A strict-correlation bound on the ground state of two electrons hopping on 7 sites in a row

A finite lattice model has two spin-polarized electrons, at most one per site. The sites are at A 0, B 1, C 2, D 3, E 4, F 5, G 6. The screened pair energy 120 exp(−r/2)/r is rounded to w = 73, 22, 9, 4, 2, 1 at distances r = 1, 2, 3, 4, 5, 6. A trap 15r² around D gives the rounded site energies v = A 135, B 60, C 15, D 0, E 15, F 60, G 135. With n_i counting the particles on site i, the Hamiltonian is Ĥ = T + Σ v_i n_i + W, where W is the total repulsion and T hops with amplitude −t = −8 along the bonds AB, BC, CD, DE, EF, FG. E₀ is its lowest eigenvalue.

Bounds are rounded outwards (lower ones down, upper ones up). Gaps come from the printed numbers.

The pair energies are
   B  C  D  E  F  G
A 73 22  9  4  2  1
B    73 22  9  4  2
C       73 22  9  4
D          73 22  9
E             73 22
F                73

Upper bounds. Without hopping, the best configuration (list of occupied sites) is CE, with repulsion 22 and site energy 30, so E₀ ≤ 52. A trial vector from diagonalizing 21 states gives E₀ ≤ 44.92, with ⟨n⟩ = A 0.0004, B 0.06, C 0.90, D 0.08, E 0.90, F 0.06, G 0.0004. Gaps are relative to the 7.08 that hopping gains.

Lower bounds. For any potential u, Ĥ = (T + Σ (v_i + u_i) n_i) + (W − Σ u_i n_i). The first part describes free fermions, and is at least the sum of its lowest filled levels, which are rounded down here. The second is classical, and is at least its minimum over the 21 configurations.
1. Take u = 0. The filled levels sum to −6.30 + 13.60 = 7.30. The classical minimum is 1, at AG. So E₀ ≥ 8.30 (gap 517%).
2. Take u = −v, which leaves bare hopping. The filled levels sum to −14.79 − 11.32 = −26.11. The classical minimum is 22 + 30 = 52, at CE. So E₀ ≥ 25.89 (gap 269%).
3. Take the mean field of the trial occupations, Σ_{j≠i} w_ij ⟨n_j⟩, rounded and shifted: u = (0, 47, 2, 105, 2, 47, 0). The filled levels sum to 14.88 + 16.29 = 31.17. The classical minimum is 22 − 152 = −130, at BD (tied with DF). So E₀ ≥ −98.83 (gap 2030%).
4. Maximize over u, which is Kohn–Sham theory with the strictly correlated functional, and round: u = (0, 13, 40, 67, 40, 13, 0). The filled levels sum to 46.33 + 51.85 = 98.18. The classical minimum is 9 − 67 = −58, at AD (tied with BD, CE, DF and DG). So E₀ ≥ 40.18 (gap 67%).

Before u is rounded, mixtures of the free ground states and of the classical minima share one density, A 0.0009, B 0.10, C 0.79, D 0.21, E 0.79, F 0.10, G 0.0009 (uncertified; rounding makes them total 1.99). The determinant of the filled levels is itself a trial state, with energy at most 47.4. The gap of 4.74 has two sources: the trial vector lies 1.70 above step 4's sum of levels and 3.04 above its classical minimum. Eight of the vector's likeliest configurations are
configuration | repulsion W | Σu | W − Σu above its minimum | probability
CE | 22 | 80 | 0 | 0.819
BE | 9 | 53 | 14 | 0.047
CF | 9 | 53 | 14 | 0.047
CD | 73 | 107 | 24 | 0.034
DE | 73 | 107 | 24 | 0.034
BD | 22 | 80 | 0 | 0.0081
DF | 22 | 80 | 0 | 0.0081
BF | 4 | 26 | 36 | 0.0020

Changing the hopping, with u optimized anew and each gap relative to that hopping's gain:
t | E₀ ≥, with u = 0 | E₀ ≥, best u | E₀ ≤ | gap
2 | 15.3 | 50.975 | 51.530 | 118%
5 | 12.5 | 46.50 | 49.12 | 91%
8 | 8.3 | 40.18 | 44.92 | 67%
15 | −4.8 | 22.85 | 30.48 | 35%
50 | −95.1 | −76.32 | −68.19 | 6.8%
200 | −563.7 | −552.84 | −544.81 | 1.3%